How much do the electrons of Gd¹⁷⁺ repel?

Gd¹⁷⁺ (silver-like gadolinium) has 47 electrons and a fixed nucleus, with H = Σᵢ(−½∇ᵢ² − 64/rᵢ) + W (continuum, nonrelativistic, atomic units), where W sums 1/rᵢⱼ over 1081 pairs. Bound ⟨W⟩ and ⟨Σ1/rᵢ⟩ in an exact ground state, of energy E.

Bounds are rounded outwards (lower ones down, upper ones up). The gap and percentages come from the printed numbers.

The Hartree–Fock determinant [Kr] 4d¹⁰ 4f ²F° gives E ≤ −10726. So for any number t, a lower bound L on H + tW gives, in the ground state, t⟨W⟩ ≥ L − E ≥ L + 10726. Smearing the 47 electrons to Gaussians of width s lowers their repulsion, and their difference from a screening charge (charges q shaped like exp(−r²/a²)) has a positive Coulomb energy. Dropping that square gives Onsager's inequality W ≥ Σᵢu(rᵢ) − D, with u(r) = maxₛ[Σq erf(r/√(a² + s²))/r − 1/(√(2π)s)] and D = ΣΣqq′/√(π(a² + a′²)). That leaves independent electrons, whose lowest levels we add up. At t = 0, (q, a) = (1.7, 0.023), (5.7, 0.066), (16.4, 0.17), (23.2, 0.49) gives D ≤ 3454.44 (the unrounded sum of self-energies near 50.1, 196, 631, 438 and cross terms near 156, 183, 90.7, 578, 302, 828). At a few radii, with one term for each Gaussian and the smeared electron's self-energy last, adding the terms as rounded:

r | best s | u(r) | screened charge 64 − ru
0.01 | 0.016 | 66 + 94 + 108 + 53 − 25 = 296 | 61.0
0.02 | 0.018 | 57 + 91 + 108 + 53 − 22 = 287 | 58.3
0.05 | 0.027 | 32.4 + 77.4 + 104.6 + 53.2 − 14.8 = 252.8 | 51.4
0.1 | 0.042 | 16.9 + 53.0 + 95.2 + 52.5 − 9.5 = 208.1 | 43.2
0.2 | 0.069 | 8.5 + 28.4 + 71.9 + 50.2 − 5.8 = 153.2 | 33.4
0.5 | 0.16 | 3.40 + 11.40 + 32.72 + 38.51 − 2.49 = 83.54 | 22.2
1 | 0.36 | 1.70 + 5.70 + 16.39 + 22.74 − 1.11 = 45.42 | 18.6

Lower bounds on the filled levels of −½∇² − 64/r + u are 1s² −1765.74, 2s² −297.58, 2p⁶ −285.19, 3s² −78.92, 3p⁶ −73.17, 3d¹⁰ −62.14, 4s² −27.34, 4p⁶ −24.98, 4d¹⁰ −20.65, 4f −15.22, so E ≥ −7482.32 − 3454.44 ≥ −10937. That gap, 211 or 2.0% of the upper bound's size, gets divided by t, so t can't be small, while a large t distorts the atom.

The ground state's kinetic energy is |E| (virial theorem), so rescaling it gives the sharper 2|E| − t⟨W⟩ ≤ 2√(|E||L|). As |E| − √(|E||L|) grows with |E| here, 10726 may stand for |E|. The table shows both versions.

t | L | ⟨W⟩, plain | ⟨W⟩, rescaled
−1 | −14720 | ≤ 3994 | ≤ 3679
−0.95 | −14503 | ≤ 3976 | ≤ 3677
−0.7 | −13460 | ≤ 3906 | ≤ 3685
−0.5 | −12678 | ≤ 3904 | ≤ 3741
−0.3 | −11944 | ≤ 4060 | ≤ 3951
−0.2 | −11596 | ≤ 4350 | ≤ 4266
−0.1 | −11260 | ≤ 5340 | ≤ 5276
0.1 | −10628 | ≥ 980 | ≥ 982
0.2 | −10334 | ≥ 1960 | ≥ 1978
0.3 | −10055 | ≥ 2236 | ≥ 2272
0.5 | −9548 | ≥ 2356 | ≥ 2424
0.7 | −9125 | ≥ 2287 | ≥ 2379
1 | −8623 | ≥ 2103 | ≥ 2217

At t = −0.95, with u and D multiplied by 0.05, (q, a) = (1.8, 0.023), (6.3, 0.065), (16, 0.14), (23.1, 0.32) gives 0.05D ≤ 234.47 (the unrounded sum of self-energies near 2.81, 12.2, 36.5, 33.3 and cross terms near 9.28, 11.5, 7.31, 36.8, 25.1, 59.7) and, per electron, the lower bounds 1s² −2030.86, 2s² −498.89, 2p⁶ −498.09, 3s² −218.44, 3p⁶ −218.00, 3d¹⁰ −217.19, 4s² −121.72, 4p⁶ −121.49, 4d¹⁰ −121.06, 4f −120.54, so H + tW ≥ −14268.34 − 234.47 ≥ −14503. Hence ⟨W⟩ ≤ 2(10726 − √(10726 × 14503))/(−0.95) ≤ 3677.

At t = 0.5, with u and D multiplied by 1.5, (q, a) = (2, 0.025), (7.4, 0.079), (18.5, 0.24), (15.5, 0.87) gives 1.5D ≤ 3828.37 (the unrounded sum of self-energies near 95.7, 415, 853, 165 and cross terms near 302, 260, 60.3, 917, 222, 538) and, per electron, the lower bounds 1s² −1680.41, 2s² −238.56, 2p⁶ −222.02, 3s² −41.83, 3p⁶ −35.11, 3d¹⁰ −22.36, 4s² −5.34, 4p⁶ −3.27, 5s² −0.10, 4d⁹ −0.06, so H + tW ≥ −5719.02 − 3828.37 ≥ −9548. Hence ⟨W⟩ ≥ 2(10726 − √(10726 × 9548))/0.5 ≥ 2424.

So 2424 ≤ ⟨W⟩ ≤ 3677, around the determinant's 3302. The width is 38% of that value and 5.9 times the energy gap, and rescaling removed 19% of the plain interval. The virial theorem also gives 64⟨Σ1/rᵢ⟩ = ⟨W⟩ + 2|E|, so ⟨Σ1/rᵢ⟩ is between (2424 + 21452)/64 ≥ 373 and (3677 + 21874)/64 ≤ 400. The determinant has 2 × 63.5 + 2 × 14.8 + 6 × 14.8 + 2 × 5.6 + 6 × 5.5 + 10 × 5.4 + 2 × 2.5 + 6 × 2.4 + 10 × 2.2 + 1 × 2.0 ≈ 387, subshell by subshell. The ratio of repulsion to nuclear attraction, ⟨W⟩/(⟨W⟩ + 2|E|), lies between 0.099 and 0.147.